Free energy of the five-state Potts ferromagnet on the kagome lattice

The infinite kagome lattice has sites A, B and C in each cell (x,y). The bonds are A–B, A–B(−1,0), A–C, A–C(0,−1), B–C, B–C(1,−1) and their translates, where a bare letter means cell 0. Each site has one of the colours a, b, c, d, e, and δᵢⱼ is 1 for equal colours and 0 otherwise. The Boltzmann weight has a factor 3^δᵢⱼ for each bond. Z sums these weights on a box of N sites with free boundaries. Bound p = lim (ln Z)/N, which is −βf per site.

Bounds are rounded outwards (lower ones down, upper ones up). Gaps and percentages come from the printed numbers.

Give the states a, b, c, d, e independent probabilities (1/55, 1/55, 1/55, 51/55, 1/55) on every site. By Gibbs–Bogoliubov, p is at least any state's entropy plus its mean log weight, here 0.3615 + 1.7223 ln 3, so p ≥ 2.2536.

Order the sites by y, then x, then letter, and write the weight as a product of one factor W per site, which depends on that site and on a few earlier ones, its shield. Summing over the last site turns its W into a number R(shield), and so on backwards, so each site multiplies Z by between min R and max R. Moving a positive factor from some sites in one W to their translates in another leaves p unchanged, and can make R more even. Each site is numbered 0, and its shield 1, 2, … is the first k of its list.
A: B(−1,0), C(0,−1), C(1,−1), C(−1,0), C(2,−1), C(−2,0), C(3,−1)
B: A, C(1,−1), C(2,−1), C(−1,0), C(3,−1), C(−2,0), C(4,−1)
C: B, A, C(−1,0), C(2,−1), C(−2,0), C(1,−1), C(3,−1)
Shield states are listed up to permuting the colours.

With nothing moved, only the sites that interact with site 0 matter.
A: W = 3^(δ₀₁ + δ₀₂), so R(aa) = 9 + 4 = 13, R(ab) = 2×3 + 3 = 9.
B: W = 3^(δ₀₁ + δ₀₂), so R(aa) = 9 + 4 = 13, R(ab) = 2×3 + 3 = 9.
C: W = 3^(δ₀₁ + δ₀₂), so R(aa) = 9 + 4 = 13, R(ab) = 2×3 + 3 = 9.
Hence 9 × 9 × 9 ≤ e^(3p) ≤ 13 × 13 × 13, and 2.197 ≤ p ≤ 2.565.

At k = 2, move factors from 1,2 of A to 0,2 of B and 1,2 of C to 0,1 of B.
A: W = 3^(δ₀₁ + δ₀₂) · (7/10)^δ₁₂, so R(aa) = 63/10 + 4×7/10 = 91/10, R(ab) = 2×3 + 3 = 9.
B: W = 3^(δ₀₁ + δ₀₂) · (10/7)^(δ₀₁ + δ₀₂), so R(aa) = 900/49 + 4 = 1096/49, R(ab) = 2×30/7 + 3 = 81/7.
C: W = 3^(δ₀₁ + δ₀₂) · (7/10)^δ₁₂, so R(aa) = 63/10 + 4×7/10 = 91/10, R(ab) = 2×3 + 3 = 9.
Hence 9 × 81/7 × 9 ≤ e^(3p) ≤ 91/10 × 1096/49 × 91/10, and 2.280 ≤ p ≤ 2.509.

At k = 3, move factors from 1,2 of A to 0,2 of B; 1,3 of A to 0,3 of B; 2,3 of A to 3,0 of C; 1,2 of B to 0,3 of A and 1,2 of C to 0,1 of B.
A: W = 3^(δ₀₁ + δ₀₂) · (9/13)^δ₁₂ · (9/11)^(δ₁₃ + δ₂₃) · (21/11)^δ₀₃, so R(aaa) = 7.96284 + 4×0.46345 ≈ 9.817, R(aab) = 6.231 + 1.322 + 3×0.692 = 9.629, R(aba) = R(abb) = 4.686 + 2.455 + 3×0.818 = 9.595, R(abc) = 2×3.000 + 1.909 + 2 = 9.909.
B: W = 3^(δ₀₁ + δ₀₂) · (13/9)^δ₀₂ · (11/9)^δ₀₃ · (11/21)^δ₁₂ · (10/7)^δ₀₁, so R(aaa) = 11.8896 + 4×0.5238 ≈ 13.98, R(aab) = 9.728 + 0.640 + 3×0.524 = 11.94, R(aba) = 5.24 + 4.33 + 3 = 12.57, R(abb) = 4.286 + 5.296 + 3 ≈ 12.58, R(abc) = 4.29 + 4.33 + 1.22 + 2 = 11.84.
C: W = 3^(δ₀₁ + δ₀₂) · (11/9)^δ₀₃ · (7/10)^δ₁₂, so R(aaa) = 77/10 + 4×7/10 = 21/2, R(aab) = 63/10 + 77/90 + 3×7/10 = 833/90, R(aba) = R(abb) = 11/3 + 3 + 3 = 29/3, R(abc) = 2×3 + 11/9 + 2 = 83/9.
Hence, rounding outwards, 9.595 × 11.84 × 83/9 ≤ e^(3p) ≤ 9.910 × 13.99 × 21/2, and 2.318 ≤ p ≤ 2.428.

Next, arbitrary moved factors are optimized for each side separately, the lower one by a local search. The upper bound is then the Markov entropy decomposition, which replaces the entropy per site by that of a site given its shield. Gaps are relative to Δ = p − 2.0489, the gain over uniformly random states, which is 0.300 at the midpoint of the best bounds.
k | shield states | p ≥ | p ≤ | gap/Δ | time
2 | 6 | 2.287 | 2.507 | 73% | 0.1 s
3 | 15 | 2.326 | 2.400 | 25% | 0.1 s
4 | 45 | 2.335 | 2.380 | 15% | 0.2 s
5 | 156 | 2.340 | 2.366 | 8.7% | 0.4 s
6 | 606 | 2.345 | 2.358 | 4.3% | 6 s
7 | 2,565 | 2.3469 | 2.3511 | 1.4% | 6 s

Adding C(1,−1) for A, C(2,−1) for B and C(−1,0) for C at k = 3 divides the gap by 3.0, while adding C(−1,0) for A, C(−1,0) for B and C(2,−1) for C at k = 4 removes 39% of it. The Bethe approximation, 2.2824, lies 22% of Δ below the best lower bound. At k = 5, the upper bound is 2.565 with nothing moved, no better with one-site factors, 2.375 with pairs and 2.366 with triples, as with all factors.

The local distribution that attains the k = 7 upper bound has, uncertified, ⟨δᵢⱼ⟩ = 0.568, against 0.861 in the product state. With the weight 3^(δᵢⱼ) changed to w^(δᵢⱼ), w = 5/2 gives p ≤ 2.1676 and w = 18/5 gives p ≤ 2.6061. As p is convex in ln w, with slope 2⟨δᵢⱼ⟩, chords to p ≥ 2.3469 prove 0.49 ≤ ⟨δᵢⱼ⟩ ≤ 0.72, averaged over bonds. For the entropy s = p − 2⟨δᵢⱼ⟩ ln(3) that means 0.76 ≤ s ≤ 1.28, out of ln 5 = 1.609.